Two-electron density-matrix bounds for isobenzofuran (C₈H₆O), (10e, 10o)

The model geometry is planar C2v, with these bond lengths in Å: C1–C2 1.42; C1–C8, C2–C3 1.36; C3–C4, C7–C8 1.41; C4–C5, C6–C7 1.38; C4–C7 1.44; C5–O, C6–O 1.34; C1–H1, C2–H2 1.08; C3–H3, C8–H6 1.08; C5–H4, C6–H5 1.07. Angles: C4–C3–C2 118°, C5–C4–C3 135°, H3–C3–C2 122°, H2–C2–C3 120°, H4–C5–C4 132°. H is the Coulomb Hamiltonian of 10 electrons in the 10 natural orbitals of a ¹A₁ CASSCF/6-31G solution, with 26 inner orbitals (14 a₁, 1 b₁, 11 b₂) kept full. This finite model is defined by its integrals in double precision, and its lower bounds say nothing about the continuum.

Orbitals (C2v labels; main atomic weights):
1 (a₁): σ(C4–C7); C4/C7 2p 80%, C4/C7 2s 17%
2 (b₁): π(C–C); C4/C7 2p 48%, C3/C8 2p 26%
3 (b₁): π(C1–C2, C4–C7); C1/C2 2p 54%, C4/C7 2p 27%
4 (a₂): π(C–C); C3/C8 2p 38%, C5/C6 2p 27%, C4/C7 2p 25%
5 (a₂): nonbonding π; C5/C6 2p 49%, C3/C8 2p 28%
6 (b₁): π*(C–C, C–O); C5/C6 2p 39%, C3/C8 2p 30%
7 (a₂): π*(C1–C2, C4–C7); C1/C2 2p 50%, C4/C7 2p 28%
8 (b₁): π*(C–C, C–O); C3/C8 2p 36%, C5/C6 2p 27%, C4/C7 2p 23%
9 (a₂): π*(C–C); C4/C7 2p 43%, C3/C8 2p 27%
10 (b₂): σ*(C4–C7); C4/C7 2p 63%, C4/C7 2s 33%

The determinant Φ with occupations |2222200000⟩ lies at −381.0945 hartree. E is H's lowest singlet eigenvalue, in millihartree (mEh) from there, and −E will be called the correlation energy. How closely does each positivity condition bound E, and what does it forbid?

Energy bounds are rounded outwards (lower ones down, upper ones up). The gaps and percentages that follow come from the printed numbers, and are rounded down where marked ≥.

⟨H⟩ is linear in the one- and two-electron density matrices (the moments), so its minimum under conditions that every state obeys is a lower bound, here certified in interval arithmetic. The minimizing moments are called the optimum. With annihilators a, occupations n = a†a and their total N, ⟨B†B⟩ ≥ 0 for any linear combination B of monomials aa (D), a†a† (Q) or a†a (G). For aaa (T1) or a†aa (T2), the three-electron terms cancel in ⟨B†B + BB†⟩ ≥ 0. The moments are spin-invariant, and obey the sum rules ⟨X(N − 10)⟩ = ⟨XS_z⟩ = 0 for X = 1 or a†a. So the 10 electrons form 15 singlet and 30 triplet pairs, as do the 10 holes. The 803 distinct moments fill blocks of these sizes.
operators | A₁ | A₂ | B₁ | B₂
D, Q, spin 0 | 22 | 8 | 8 | 17
D, Q, spin 1 | 12 | 8 | 8 | 17
G, spin 0 | 34 | 16 | 16 | 34
G, spin 1 | 34 | 16 | 16 | 34
T1, spin 1/2 | 65 | 100 | 100 | 65
T1, spin 3/2 | 28 | 32 | 32 | 28
T2, spin 1/2 | 196 | 304 | 304 | 196
T2, spin 3/2 | 93 | 132 | 132 | 93

H couples Φ by V = 60 mEh to a function with occupations |2222020000⟩ that lies Δ = 362 above it, so those two alone reach about Δ/2 − √(V² + Δ²/4) = −9.7. Full CI (5,048 ¹A₁ functions) gives a state Ψ with the leading weights |2222200000⟩ 0.815, |2222020000⟩ 0.031, |2221110100⟩ 0.028, |2212111000⟩ 0.025, |2211201100⟩ 0.0092, |2122110010⟩ 0.0071 and occupations 1.981, 1.955, 1.917, 1.916, 1.836, 0.165, 0.085, 0.083, 0.042, 0.019. Ψ proves E ≤ −136.098 and is numerically exact, so a lower bound's gap to that is its own slack. Among cheaper upper bounds, CISD (110 functions) gives −119.9, CISDT (550 functions) gives −121.6 and CISDTQ (1,740 functions) gives −135.26.

In the ladder, Pauli caps each spin orbital at one electron. An eigenvalue is the least value of a condition's mean square over B with coefficients of norm 1, and the last column has those below −10⁻⁵ of the next two conditions, at each optimum.
conditions | E ≥ | gap | gap over −E | seconds | eigenvalues
D | −5165 | 5028.902 | 3695% | 0.2 | Q −3.9, G −20
D+Pauli | −3728 | 3591.902 | 2639% | 0.3 | Q −1.0, G −7.2
DQ | −1536 | 1399.902 | 1029% | 0.3 | G −4.0, T1 −0.50
DG | −166.7 | 30.602 | 22% | 0.4 | Q −0.040, T1 −0.041
DQG | −161.2 | 25.102 | 18% | 0.4 | T1 −0.015, T2 −0.026
DQG+T1 | −145.12 | 9.022 | 6.6% | 1.2 | T2 −0.0045
DQG+T2 | −137.272 | 1.174 | 0.86% | 8.3 | –
DQG+T1+T2 | −137.272 | 1.174 | 0.86% | 9.1 | –

D alone lets orbital 1 [σ(C4–C7)] hold 4.93 electrons, and Pauli closes 29% of the D gap.

The D+Pauli optimum violates Q, for example on orbital 1 [σ(C4–C7)]. For B = a†₁↑a†₁↓, B†B = (1−n₁↑)(1−n₁↓) = 1 − n₁↑ − n₁↓ + n₁↑n₁↓ has the mean 0.006 in Ψ, but −0.999 in that optimum. In all, Q closes 61% of the D+Pauli gap. Imposing this inequality alone gives E ≥ −3420, or 14% of the gain from Q.

The DQ optimum violates G, for example on orbitals 3 [π(C1–C2, C4–C7)] and 10 [σ*(C4–C7)]. For B = a†₃↑a₁₀↓, B†B = (1−n₃↑)n₁₀↓ = n₁₀↓ − n₃↑n₁₀↓ has the mean 0.001 in Ψ, but −0.828 in that optimum. In all, G closes 98% of the DQ gap. Imposing this inequality alone gains next to nothing. All of G on these 2 orbitals gives E ≥ −1534, or 0.1% of the gain from G.

The DG optimum violates Q, for example on orbitals 1 [σ(C4–C7)], 8 [π*(C–C, C–O)] and 10 [σ*(C4–C7)]. Take B₁ = a†₁₀↑a†₁₀↓, B₂ = a†₈↑a†₈↓ and B₃ = a†₁↑a†₁↓.
rounded mean of | Ψ | DG
B₁†B₁ = (1−n₁₀↑)(1−n₁₀↓) = 1 − n₁₀↑ − n₁₀↓ + n₁₀↑n₁₀↓ | 0.987 | 0.984
B₂†B₂ = (1−n₈↑)(1−n₈↓) = 1 − n₈↑ − n₈↓ + n₈↑n₈↓ | 0.929 | 0.929
B₃†B₃ = (1−n₁↑)(1−n₁↓) = 1 − n₁↑ − n₁↓ + n₁↑n₁↓ | 0.006 | 0.007
B₁†B₂ = a₁₀↓a₁₀↑a†₈↑a†₈↓ = a†₈↑a†₈↓a₁₀↓a₁₀↑ | 0.001 | 0.011
B₁†B₃ = a₁₀↓a₁₀↑a†₁↑a†₁↓ = a†₁↑a†₁↓a₁₀↓a₁₀↑ | −0.075 | −0.081
B₂†B₃ = a₈↓a₈↑a†₁↑a†₁↓ = a†₁↑a†₁↓a₈↓a₈↑ | −0.008 | −0.097
For B = B₁ + B₂ + 8B₃, the last column gives ⟨B†B⟩ = 0.984 + 0.929 + 64×0.007 + 2×0.011 − 16×0.081 − 16×0.097 = −0.465, against 0.974 in Ψ. In all, Q closes 18% of the DG gap. Imposing this 3×3 block alone gives E ≥ −166.0, or 13% of the gain from Q. All of Q on these 3 orbitals gives E ≥ −166.0, or 13% of that gain.

The DQG optimum violates T1, for example on orbitals 3 [π(C1–C2, C4–C7)], 4 [π(C–C)], 6 [π*(C–C, C–O)], 7 [π*(C1–C2, C4–C7)] and 8 [π*(C–C, C–O)]. Take B₁ = a₈↑a₆↑a₄↑ and B₂ = a₇↑a₆↑a₃↑ (braces are anticommutators).
rounded mean of | Ψ | DQG
{B₁†, B₁} = n₄↑n₆↑n₈↑ + (1−n₄↑)(1−n₆↑)(1−n₈↑) = 1 − n₄↑ − n₆↑ − n₈↑ + n₄↑n₆↑ + n₄↑n₈↑ + n₆↑n₈↑ | 0.0117 | 0.0075
{B₂†, B₂} = n₃↑n₆↑n₇↑ + (1−n₃↑)(1−n₆↑)(1−n₇↑) | 0.0122 | 0.0038
{B₁†, B₂} = [n₆↑ + (1−n₆↑)]a†₄↑a†₈↑a₇↑a₃↑ = a†₄↑a†₈↑a₇↑a₃↑ | −0.0058 | −0.0086
In the last column the cross term's size exceeds the Cauchy–Schwarz limit √(0.0075×0.0038) = 0.0053. For B = B₁ + B₂, ⟨B†B + BB†⟩ = 0.0075 + 0.0038 − 2×0.0086 = −0.0059, against 0.0123 in Ψ. In all, T1 closes 64% of the DQG gap. Imposing this 2×2 block alone gains next to nothing. All of T1 on these 5 orbitals gains next to nothing.

The DQG optimum violates T2, for example on orbitals 1 [σ(C4–C7)], 6 [π*(C–C, C–O)] and 10 [σ*(C4–C7)]. Take B₁ = a†₆↓a₁₀↑a₁↓ and B₂ = a†₆↑a₁₀↑a₁↑.
rounded mean of | Ψ | DQG
{B₁†, B₁} = n₁↓(1−n₆↓)n₁₀↑ + (1−n₁↓)n₆↓(1−n₁₀↑) = n₆↓ − n₁↓n₆↓ + n₁↓n₁₀↑ − n₆↓n₁₀↑ | 0.0036 | 0.0010
{B₂†, B₂} = n₁↑(1−n₆↑)n₁₀↑ + (1−n₁↑)n₆↑(1−n₁₀↑) | 0.0006 | 0.0000
{B₁†, B₂} = −[n₁₀↑ + (1−n₁₀↑)]a†₁↓a†₆↑a₆↓a₁↑ = −a†₁↓a†₆↑a₆↓a₁↑ | 0.0001 | −0.0028
In the last column B₂ has a mean square of about zero, which by Cauchy–Schwarz leaves no room for such a cross term. For B = B₁ + B₂, ⟨B†B + BB†⟩ = 0.0010 + 0.0000 − 2×0.0028 = −0.0046, against 0.0044 in Ψ. In all, T2 closes 95% of the DQG gap. Imposing this 2×2 block alone gains next to nothing. All of T2 on these 3 orbitals gains next to nothing.

The DQG+T1 optimum violates T2, for example on orbitals 1 [σ(C4–C7)], 7 [π*(C1–C2, C4–C7)], 9 [π*(C–C)] and 10 [σ*(C4–C7)]. Take B₁ = a†₉↑a₁₀↑a₁↑ and B₂ = a†₇↑a₁₀↑a₁↑.
rounded mean of | Ψ | DQG+T1
{B₁†, B₁} = n₁↑(1−n₉↑)n₁₀↑ + (1−n₁↑)n₉↑(1−n₁₀↑) = n₉↑ − n₁↑n₉↑ + n₁↑n₁₀↑ − n₉↑n₁₀↑ | 0.0007 | 0.0007
{B₂†, B₂} = n₁↑(1−n₇↑)n₁₀↑ + (1−n₁↑)n₇↑(1−n₁₀↑) | 0.0007 | 0.0000
{B₁†, B₂} = −[n₁↑n₁₀↑ − (1−n₁↑)(1−n₁₀↑)]a†₇↑a₉↑ = (1 − n₁↑ − n₁₀↑)a†₇↑a₉↑ | 0.0002 | 0.0011
In the last column B₂ has a mean square of about zero, which by Cauchy–Schwarz leaves no room for such a cross term. For B = B₁ − B₂, ⟨B†B + BB†⟩ = 0.0007 + 0.0000 − 2×0.0011 = −0.0015, against 0.0010 in Ψ. In all, T2 closes 87% of the DQG+T1 gap. Imposing this 2×2 block alone gains next to nothing. All of T2 on these 4 orbitals gives E ≥ −145.10, or 0.3% of the gain from T2.

The optima's moments, here and above, are uncertified. In this selection, n with no arrow counts both spins, and S is an orbital's spin.
rounded mean of | Ψ | DQG+T1+T2 | DQG+T1 | DQG | DQ
n₁ | 1.981 | 1.980 | 1.976 | 1.975 | 1.000
n₂ | 1.955 | 1.954 | 1.953 | 1.947 | 1.000
n₃ | 1.917 | 1.915 | 1.908 | 1.904 | 1.000
n₄ | 1.916 | 1.914 | 1.911 | 1.907 | 1.000
n₅ | 1.836 | 1.832 | 1.823 | 1.811 | 1.000
n₆ | 0.165 | 0.170 | 0.183 | 0.191 | 1.000
n₇ | 0.085 | 0.087 | 0.095 | 0.097 | 1.000
n₈ | 0.083 | 0.085 | 0.088 | 0.093 | 1.000
n₉ | 0.042 | 0.043 | 0.044 | 0.050 | 1.000
n₁₀ | 0.019 | 0.020 | 0.021 | 0.025 | 1.000
a†₆↑a†₆↓a₅↓a₅↑ | −0.174 | −0.176 | −0.175 | −0.179 | −0.004
a†₇↑a†₇↓a₃↓a₃↑ | −0.083 | −0.083 | −0.088 | −0.095 | 0.000
a†₁₀↑a†₁₀↓a₁↓a₁↑ | −0.075 | −0.075 | −0.076 | −0.078 | 0.000
S₆·S₈ | −0.024 | −0.024 | −0.022 | −0.024 | 0.172
S₄·S₅ | −0.024 | −0.023 | −0.021 | −0.024 | 0.160

So −137.272 ≤ E ≤ −136.098. CISD provably holds at least 119.9/161.2 ≥ 74.3% of the correlation energy by DQG, and 119.9/137.272 ≥ 87.3% by DQG+T1+T2.